Sharing out the kinetic energy in H₆⁵⁺ as a twisted trigonal prism

Nuclei 1–3 (charge 1) are at height z = 1, 1.5 from the z axis, at azimuths 15°, 135° and 255°; nuclei 4–6 (charge 1) are at height z = −1, 1.5 from the z axis, at azimuths −15°, 105° and 225°. They are held fixed. An electron in ℝ³, at distances r₁, …, r₆ from them, has H = −½Δ − 1/r₁ − … − 1/r₆ in atomic units. How well do fragments of fewer than 6 nuclei bound its ground energy E from below?

Bounds are rounded outwards (lower ones down, upper ones up), and distances before "or more" down. Gaps, and the percentages of them closed, come from the printed bounds.

The point group D₃ makes all 6 sites equivalent. The distances are
site | to 1 | to 2 | to 3 | to 4 | to 5 | to 6
1 | 0 | 2.60 | 2.60 | 2.15 | 2.92 | 3.52

If H is an average of Hamiltonians with charges on fewer sites, E is at least the average of their ground energies, since H's ground state is a trial state for each of these fragments. If each fragment's weight is shared among its images under D₃, it's enough to match the total charge 6 on {1–6}. Single atoms do best with charge 6 each, which gives E ≥ −18. For more sites, a search with linear programs picks weights, and charges in steps of 0.5. Pairs are certified in spheroidal coordinates, larger fragments by Birman–Schwinger.

With nearest-neighbour pairs:
−½Δ − 3/r₁ − 3/r₄ (sites 2.15 apart) ≥ −5.976, weight 1
Its images average to H, so E ≥ −5.976.

With all pairs:
−½Δ − 3/r₁ − 3/r₆ (sites 3.52 apart) ≥ −5.356, weight 1
Its images average to H, so E ≥ −5.356.

With triples:
−½Δ − 2/r₁ − 2/r₂ − 2/r₆ (sites 2.60, 3.52, 2.92 apart) ≥ −3.546, weight 1
Its images average to H, so E ≥ −3.546.

With quadruples:
−½Δ − 1.5/r₁ − 1.5/r₂ − 1.5/r₄ − 1.5/r₆ (sites 2.60, 2.15, 3.52, 3.52, 2.92, 2.60 apart) ≥ −3.073, weight 1
Its images average to H, so E ≥ −3.073.

With quintuples:
−½Δ − 1/r₁ − 1/r₂ − 1/r₃ − 1/r₄ − 1/r₅ (sites 2.14 or more apart) ≥ −2.342, weight 1/2
−½Δ − 1/r₁ − 1.5/r₂ − 1.5/r₃ − 1.5/r₄ − 1.5/r₅ ≥ −3.528, weight 1/2
The charges add up: (1/2)(5) + (1/2)(7) = 6 on {1–6}. So E ≥ −(1/2)(2.342) − (1/2)(3.528) ≥ −2.935.

All 6 nuclei together, with 15 Sturmian shells each, give −2.7879 ≤ E ≤ −2.7856 in 3.2 s. Gaps are measured from −2.7856.
fragments | site sets tried | lower | gap/(−E) | previous gap closed | added time
atoms | 1 | −18 | 546% | – | –
nearest-neighbour pairs | 1 | −5.976 | 115% | 79% | 40 ms
all pairs | 4 | −5.356 | 92% | 19% | 90 ms
triples | 4 | −3.546 | 27% | 70% | 4.6 s
quadruples | 4 | −3.073 | 10% | 62% | 7.0 s
quintuples | 1 | −2.935 | 5.4% | 48% | 7.6 s

By weight, the chosen pairs are 3.52 apart, against 2.76 over all 15 pairs. Searching again without one pair and its equivalents takes −5.356 to −5.543 for {1,6}. The pair bound lets each fragment choose its own state, with these uncertified moments:
state | ⟨−½Δ⟩ | ⟨1/r⟩ at 1–6
{1,6}, charges 3, 3 | 4.48 | 1.64
all 6 | 0.49 | 0.547
On average they pay 4.48 of kinetic energy for 9.84 of attraction, where the real state pays 0.49 for 3.3.

The nuclei repel by at least 5.588, so the −5.976 from nearest-neighbour pairs, unlike the atoms' bound, puts this geometry above −0.5, the energy of hydrogen and 5 distant bare nuclei.